Moment hierarchy for the spin-1/2 Heisenberg model on the frustrated bilayer honeycomb lattice, J = (0.8, 0.8, 1)

Spins 1/2 sit on the infinite frustrated bilayer honeycomb lattice. Its 2D cell has four sites (A1 to A4), and A4(−1,0) is A4 shifted by (−1,0) cells. Each cell's 14 bonds form three symmetry classes:
class 1, J₁ = 0.8: A1–A4, A1–A4(−1,0), A1–A4(0,−1), A2–A3, A2–A3(1,0), A2–A3(0,1) (in a layer, making separate nets)
class 2, J₂ = 0.8: A1–A3, A2–A4 (rungs, making dimers)
class 3, J₃ = 1: A1–A2, A1–A2(−1,0), A1–A2(0,−1), A3–A4, A3–A4(−1,0), A3–A4(0,−1) (diagonals between the layers, making separate nets)
H = Σ J Sᵢ·Sⱼ counts each bond once, with ħ = 1. Bound the ground-state energy per site, e.

Bounds and proved ranges are rounded outwards (lower ends down, upper ends up), and a tiny safety margin can shift even round values. Gaps and percentages come from the printed numbers.

Let c₁, c₂, c₃ be the means of ⟨S·S⟩ over each class. Then e = 1.2 c₁ + 0.4 c₂ + 1.5 c₃. Squares give a first bound. Their four-spin terms cancel by S×S = iS, and an unbonded pair is given its extreme S·S.
Let S be A1's spin, and L₁ the sum over A4, A4(−1,0), A4(0,−1), L₂ the spin of A3 and L₃ the sum over A2, A2(−1,0), A2(0,−1). For U = −3.3 S − 0.4 L₁ − 0.2 L₂ − 0.5 L₃ + iS×(0.7 L₁ + 0.4 L₂ + L₃) and V = 1.6 + S·(0.7 L₁ + 0.4 L₂ + L₃),
  0 ≤ U†·U + V² = 10.7275 + 8.45 S·L₁ + 4.92 S·L₂ + 11.1 S·L₃ + 0.5275 L₁² + 0.58 L₁·L₂ + 1.45 L₁·L₃ + 0.16 L₂² + 0.8 L₂·L₃ + L₃².
On average S·L₁ = 3c₁, S·L₂ = c₂, S·L₃ = 3c₃, L₁² ≤ 3.75, L₁·L₂ = 3c₃, L₁·L₃ ≤ 1.5 + 3c₂, L₂² = 0.75, L₂·L₃ = 3c₁ and L₃² ≤ 3.75, so 27.75 c₁ + 9.27 c₂ + 35.04 c₃ ≥ −18.750625.
Multiplying by 0.04315 gives e ≥ −0.80909 + R, with the remainder R = 0.00259 c₁ − 0.0000005 c₂ − 0.01198 c₃ (rounded away from zero). Since c₁ ≥ −3/4, c₂ ≤ 1/4 and c₃ ≤ 1/4, R ≥ −0.00494. So e ≥ −0.8141.

Any state bounds e from above. These repeat a unit along the given cell vectors, perhaps with commuting or disjoint gates on top, so that interval arithmetic can evaluate them on the infinite lattice.
optimized unit | repeated by | e ≤
four unentangled spins | (1,0) (0,1) | −0.575 + 10⁻⁶
four spins with 14 commuting gates exp(−iθSᶻSᶻ), one a bond, in local axes | (1,0) (0,1) | −0.6993
one 12-site cluster | (1,1) (1,−2) | −0.6703
one 12-site cluster joined by three 4-site gates | (1,1) (1,−2) | −0.7190

The matrix ⟨P†Q⟩ over any list of operators is positive semidefinite in every state. A ground state averaged over symmetries keeps its energy, so entries can be equated under translations and 24 point operations, and many vanish or coincide by spin symmetries and time reversal. Optimizing over the remaining entries, or moments, is a semidefinite program, whose dual certificate is verified in interval arithmetic. The list is centred on A1, with 1 included, and reach is the sum of an operator's sites' distances from the centre, in bonds. For example, with A1, A4, A3 as sites 0 to 2, the matrix's real part, summed over components, includes
P \ Q | S₀ | S₁ | S₂ | iS₀×S₁ | iS₀×S₂
S₀ | 3/4 | c₁ | c₂ | −c₁ | −c₂
S₁ | c₁ | 3/4 | c₃ | c₁ | 0
S₂ | c₂ | c₃ | 3/4 | 0 | c₂
iS₀×S₁ | −c₁ | c₁ | 0 | 3/8 − (1/2)c₁ | (1/2)c₃
iS₀×S₂ | −c₂ | 0 | c₂ | (1/2)c₃ | 3/8 − (1/2)c₂

rung | operators added (how many) | moments | e ≥ | relative gap to −0.7190 | uncertified c₁, c₂, c₃ | seconds
1 | Sᵢ to reach 1 (8) | 5 | −1.7251 | 140% | −0.75, 0.75, −0.75 | <0.1
2 | Sᵢ to reach 4 (62) | 37 | −1.7251 | 140% | −0.75, 0.75, −0.75 | <0.1
3 | Sᵢ·Sⱼ on bonds to reach 8 (175) | 267 | −0.9791 | 36% | −0.36, 0.24, −0.43 | 0.5
4 | Sᵢ×Sⱼ on bonds to reach 6 (103) | 513 | −0.7627 | 6.1% | −0.30, 0.25, −0.34 | 1
5 | rank-2 SᵢSⱼ on bonds to reach 6 (103) | 513 | −0.7627 | 6.1% | −0.30, 0.25, −0.34 | 1
6 | products of spins two steps apart to reach 3 (108) | 1035 | −0.7522 | 4.6% | −0.29, 0.25, −0.33 | 3
7 | three-spin products to reach 2 (84) | 1291 | −0.7491 | 4.2% | −0.29, 0.25, −0.33 | 4
8 | Sᵢ to reach 6 (128); Sᵢ·Sⱼ on bonds to reach 12 (388); Sᵢ×Sⱼ on bonds to reach 8 (175); rank-2 SᵢSⱼ on bonds to reach 12 (388); three-spin products to reach 3 (240) | 4312 | −0.7422 | 3.2% | −0.29, 0.25, −0.33 | 82
Rank 2 is the symmetric traceless part of the tensor product, and pairs two steps apart get all three products. Three-spin products live on connected triples, as Sᵢ(Sⱼ·Sₖ) and Sᵢ·(Sⱼ×Sₖ). The levels of a three-arm star require 3c₃ ≥ −1.25, but rungs 1, 2 and 3 have −2.25, −2.25 and −1.29. Rung 4 has −1.02.

Starting from rung 7's −0.7491, each group of operators is either dropped or extended by one shell, and the extensions' gains were used to choose rung 8:
operators | e ≥ if dropped | next reach (how many) | moments | e ≥ if extended
Sᵢ | −0.7605 | 5 (92) | 1537 | −0.7469
Sᵢ·Sⱼ on bonds | −0.7493 | 9 (259) | 1494 | −0.7491
Sᵢ×Sⱼ on bonds | −0.7603 | 7 (163) | 1617 | −0.7457
rank-2 SᵢSⱼ on bonds | −0.7491 | 7 (163) | 1617 | −0.7491
products of spins two steps apart | −0.7524 | 4 (324) | 2065 | −0.7484
three-spin products | −0.7522 | 3 (240) | 1687 | −0.7470
Dropping Sᵢ costs most, 0.0114 or 38% of that rung's gap. Of the extensions that were run, that of Sᵢ×Sⱼ on bonds gains most, 0.0034 or 11% of that rung's gap. Adding Sᵢ·Sⱼ on bonds gained 0.746 at first, but only 0.0002 of that is lost by dropping them now.

Rung 8 raises the −0.8141 worked out above to −0.7422, with a separate certificate that isn't printed. So −0.7422 ≤ e ≤ −0.7190, which is 0.1440 to 0.1672 below the unentangled state's −0.575. Diagonalizing 20 sites with periods (2,−3) (1,1) gives an uncertified −0.7663, which the lower bound rules out for the infinite lattice. Minimizing and maximizing a mean under rung 7 and e ≤ −0.7190 bounds it too.
symmetry-averaged mean | rung 8, uncertified | best trial state | proved range
c₁ | −0.290 | −0.284 | −0.349 to −0.199
c₂ | 0.246 | 0.247 | ≥ 0.170
c₃ | −0.328 | −0.318 | −0.370 to −0.262
S·S on A1–A1(1,0) (2 steps) | 0.208 | not run | 0.155 to 0.243
S·S on A1–A3(1,0) (2 steps) | 0.207 | not run | 0.147 to 0.242
S·S on A1–A4(1,−1) (3 steps) | −0.201 | not run | −0.300 to −0.087
S·S on A1–A2(1,−1) (3 steps) | −0.202 | not run | not run
S·S on A1–A1(1,1) (4 steps) | 0.185 | not run | not run

At other values of the spin S, rung 7 and a state with commuting gates, its repeating unit and angles chosen afresh for each row, give these bounds, beside the rung's uncertified means, all divided by S²:
S | e/S² ≥ | e/S² ≤ | relative gap | c₁ | c₂ | c₃ | S·S on A1–A1(1,0)
1 | −2.6301 | −2.5389 | 3.6% | −1.09 | 0.99 | −1.15 | 0.92
3/2 | −2.5153 | −2.4570 | 2.4% | −1.06 | 1.00 | −1.10 | 0.95
2 | −2.4596 | −2.4169 | 1.8% | −1.04 | 1.00 | −1.07 | 0.96
5/2 | −2.4268 | −2.3931 | 1.4% | −1.03 | 1.00 | −1.06 | 0.97
3 | −2.4051 | −2.3774 | 1.2% | −1.03 | 1.00 | −1.05 | 0.97